Two proposed lower bounds for three attracting masses, 3, 3 and 5

In the 3D continuum (ħ = 1), three particles with masses 3, 3 and 5 have
H = p₁²/6 + p₂²/6 + p₃²/10 − 1/r₁₂ − 1/r₁₃ − 2/r₂₃.
E is the bottom of the spectrum at zero total momentum, with no exchange symmetry imposed.
Test these claims.
(a) Replace each −g/r by its tangent in r², −3g/(2d) + gr²/(2d³), with g/d³ = 0.4mᵢmⱼ. All six modes then have frequency √4.4, so E ≥ 3√4.4 − 1.5·(3.6^(1/3) + 6^(1/3) + 24^(1/3)).
(b) With reduced masses 3/2, 15/8 and 15/8, no pair can lie below its own ground state, so E ≥ −3/4 − 15/16 − 15/4.

Final and intermediate bounds are rounded outwards (lower ones down, upper ones up) unless marked otherwise, with their coefficients rounded in the safe direction. The gap comes from the printed bounds.

1. A trial state. Any state's mean energy bounds E from above. Put r₁₂ = x + y, r₁₃ = x + z, r₂₃ = y + z, with volume r₁₂r₁₃r₂₃ dx dy dz. For the weight exp(−αx − βy − γz), let Π = αβγ. In units of 1/Π³, the overlap (the integral of 1) is 2(α + β + γ)(αβ + αγ + βγ) − 4Π, and the integral of 1/r₁₂ is 2α²β² + (α + β + γ)Π. By parts, ψ = e^(−F) has ⟨p²⟩ = ⟨∇²F⟩/2. Take ψ = exp(−r₁₂ − 3r₁₃/2 − 5r₂₃/2).
ψ² has (α, β, γ) = (5, 7, 8), Π = 280 and overlap 2·20·131 − 4·280 = 4120. 1/r₁₂ gives 2·35² + 5600 = 8050, 1/r₁₃ gives 2·40² + 5600 = 8800 and 1/r₂₃ gives 2·56² + 5600 = 11872.
Then p₁² gives 8050 + (3/2)·8800 = 21250, p₂² gives 8050 + (5/2)·11872 = 37730 and p₃² gives (3/2)·8800 + (5/2)·11872 = 42880. The kinetic energy is (1/6)·21250 + (1/6)·37730 + 0.1·42880 = 14118 and the net attraction is 8050 + 8800 + 2·11872 = 40594.
Multiplying the exponents by λ gives ⟨H⟩ ≤ 3.4267λ² − 9.8529λ. At λ ≈ 1.438, E ≤ −9.8529²/(4·3.4267) ≤ −7.082.

2. A bound that holds. Each of these momenta is conjugate to its pair's separation, and is squared using p₁ + p₂ + p₃ = 0:
k₁₂ = 2p₁/3 − p₂/3, k₁₂² = 2p₁²/3 + p₂²/3 − 2p₃²/9
k₁₃ = 0.8p₁ − p₃/5, k₁₃² = 0.8p₁² − 0.16p₂² + p₃²/5
k₂₃ = 0.57p₂ − 0.43p₃, k₂₃² = −0.2451p₁² + 0.57p₂² + 0.43p₃²
The kinetic energy is at least 0.156k₁₂² + 0.152k₁₃² + 0.242k₂₃², term by term:
p₁²: (2/3)·0.156 + 0.8·0.152 − 0.2451·0.242 ≤ 1/6
p₂²: (1/3)·0.156 − 0.16·0.152 + 0.57·0.242 ≤ 1/6
p₃²: −(2/9)·0.156 + 0.2·0.152 + 0.43·0.242 ≤ 0.1
As ak² − g/r ≥ −g²/(4a), E ≥ −(1/0.156 + 1/0.152 + 4/0.242)/4 ≥ −7.380.

3. The claims.
(a) comes to −3.059 (rounded down), and is false: the trial state lies at least 4.023 below it. −1/r is concave in r², so its tangents lie above it, and the number is an upper bound.
(b) comes to −5.438 (rounded down), and is false: the trial state lies at least 1.644 below it. At zero total momentum the pairs' kinetic energies add up to the total only with the weights (mᵢ + mⱼ)/11, which are 6/11, 8/11 and 8/11.

Result: −7.380 ≤ E ≤ −7.082. The gap is 4.2% of the trial state's total binding, 7.082.